Anticommutation bounds for the Ising–Dzyaloshinskii–Moriya model on a 14-site fragment of the honeycomb lattice

With Pauli matrices X, Y, Z on 14 sites, H is the sum of
3ZᵢZⱼ + XᵢYⱼ − YᵢXⱼ on i–j = 1–3, 2–4, 3–4, 4–5, 5–6, 5–7, 6–8, 7–9, 8–10, 9–10, 9–12, 11–12, 11–13, 12–14
Bound its lowest eigenvalue E₀.

Bounds, including those on the stars' eigenvalues, are rounded outwards (lower ones down, upper ones up). Percentages come from the printed bounds.

The 42 terms alone give E₀ ≥ −14×3 − 28×1 = −70. If strings P anticommute in pairs, (Σ cP)² = Σ c². Split H into such groups, and add up their minima:
  3Z₁Z₃ + X₃Y₄ ≥ −√10
  X₁Y₃ + 3Z₃Z₄ ≥ −√10
  3Z₂Z₄ − Y₃X₄ − Y₄X₅ ≥ −√11
  3Z₄Z₅ + X₅Y₆ − Y₅X₇ ≥ −√11
  X₄Y₅ + 3Z₅Z₆ + X₅Y₇ ≥ −√11
  −Y₅X₆ + 3Z₅Z₇ ≥ −√10
  3Z₆Z₈ + X₈Y₁₀ ≥ −√10
  X₆Y₈ + 3Z₈Z₁₀ ≥ −√10
  −Y₆X₈ − Y₈X₁₀ ≥ −√2
  3Z₇Z₉ + X₉Y₁₀ ≥ −√10
  X₇Y₉ + 3Z₉Z₁₀ ≥ −√10
  −Y₇X₉ − Y₉X₁₀ + 3Z₉Z₁₂ ≥ −√11
  X₉Y₁₂ − Y₁₁X₁₂ + 3Z₁₂Z₁₄ ≥ −√11
  −Y₉X₁₂ + 3Z₁₁Z₁₂ − Y₁₂X₁₄ ≥ −√11
  X₁₁Y₁₂ + 3Z₁₁Z₁₃ ≥ −√10
  the 6 terms left, one by one, ≥ −6
So E₀ ≥ −8×√10 − 6×1 − 6×√11 − √2 ≥ −52.613.

Halving some terms between two groups does better:
  3Z₁Z₃ + 0.5X₃Y₄ ≥ −√9.25
  X₁Y₃ + 1.5Z₃Z₄ ≥ −√3.25
  −Y₁X₃ + 1.5Z₃Z₄ ≥ −√3.25
  3Z₂Z₄ − 0.5Y₃X₄ − 0.5Y₄X₅ ≥ −√9.5
  X₂Y₄ − 0.5Y₃X₄ + 1.5Z₄Z₅ ≥ −√3.5
  −Y₂X₄ + 0.5X₃Y₄ + 1.5Z₄Z₅ ≥ −√3.5
  0.5X₄Y₅ + 1.5Z₅Z₆ + X₅Y₇ ≥ −√3.5
  0.5X₄Y₅ + X₅Y₆ + 1.5Z₅Z₇ ≥ −√3.5
  −0.5Y₄X₅ + 1.5Z₅Z₆ − Y₅X₇ ≥ −√3.5
  −Y₅X₆ + 1.5Z₅Z₇ ≥ −√3.25
  1.5Z₆Z₈ + X₈Y₁₀ ≥ −√3.25
  1.5Z₆Z₈ − Y₈X₁₀ ≥ −√3.25
  X₆Y₈ + 1.5Z₈Z₁₀ ≥ −√3.25
  −Y₆X₈ + 1.5Z₈Z₁₀ ≥ −√3.25
  1.5Z₇Z₉ + X₉Y₁₀ ≥ −√3.25
  1.5Z₇Z₉ − Y₉X₁₀ + 0.5X₉Y₁₂ ≥ −√3.5
  X₇Y₉ + 1.5Z₉Z₁₀ + 0.5X₉Y₁₂ ≥ −√3.5
  −Y₇X₉ + 1.5Z₉Z₁₀ − 0.5Y₉X₁₂ ≥ −√3.5
  1.5Z₉Z₁₂ + 0.5X₁₁Y₁₂ + X₁₂Y₁₄ ≥ −√3.5
  1.5Z₉Z₁₂ − 0.5Y₁₁X₁₂ − Y₁₂X₁₄ ≥ −√3.5
  −0.5Y₉X₁₂ + 0.5X₁₁Y₁₂ + 3Z₁₂Z₁₄ ≥ −√9.5
  1.5Z₁₁Z₁₂ + X₁₁Y₁₃ ≥ −√3.25
  1.5Z₁₁Z₁₂ − Y₁₁X₁₃ ≥ −√3.25
  −0.5Y₁₁X₁₂ + 3Z₁₁Z₁₃ ≥ −√9.25
So E₀ ≥ −2×√9.25 − 10×√3.25 − 2×√9.5 − 10×√3.5 ≥ −48.984.

Or split H into stars, each with half of each of one site's bonds. Their lowest eigenvalues are at least −2.5 for {1,2,13,14}, −3.562 for {3,6,7,8,10,11} and −4.965 for {4,5,9,12}, so E₀ ≥ −51.232.

From above, take a stabilizer state with Z₁Z₃ = Z₂Z₄ = Z₃Z₄ = Z₄Z₅ = Z₅Z₆ = Z₅Z₇ = Z₆Z₈ = Z₇Z₉ = Z₈Z₁₀ = Z₉Z₁₂ = Z₁₁Z₁₂ = Z₁₁Z₁₃ = Z₁₂Z₁₄ = −1. Then Z₉Z₁₀ = Z₅Z₆·Z₅Z₇·Z₆Z₈·Z₇Z₉·Z₈Z₁₀ = −1. The other 28 terms average 0, as each anticommutes with one of these (X₁Y₃ with Z₃Z₄, Y₁X₃ with Z₃Z₄, X₂Y₄ with Z₃Z₄, Y₂X₄ with Z₃Z₄, X₃Y₄ with Z₁Z₃, Y₃X₄ with Z₁Z₃, X₄Y₅ with Z₂Z₄, Y₄X₅ with Z₂Z₄, …). So E₀ ≤ −14×3 = −42.

A Lanczos vector on 16,384 states certifies E₀ ≤ −46.34228. Relative to that upper bound, the groups are 5.7% off, the stars 11% and the stabilizer state 9.4%. A moment bound minimizes ⟨H⟩ requiring only ⟨O†O⟩ ≥ 0, for O in the span of 1 and:
  the 42 single Paulis (273 moments after symmetry): no gain over −70
  the 42 terms, knowing only which anticommute (Lovász): E₀ ≥ −48.699, 5.1% off
  the terms, with their true products (753 moments, 0.3 s): E₀ ≥ −48.570, 4.8% off
  + all strings on a site or bond (1806 moments, 2 s): E₀ ≥ −47.169, 1.8% off

Uncertified means of each type of term:
term | Lovász | last relaxation | a ground state
ZZ | −0.868 | −0.889 | −0.894
XY | −0.437 | −0.351 | −0.314
YX | 0.437 | 0.351 | 0.314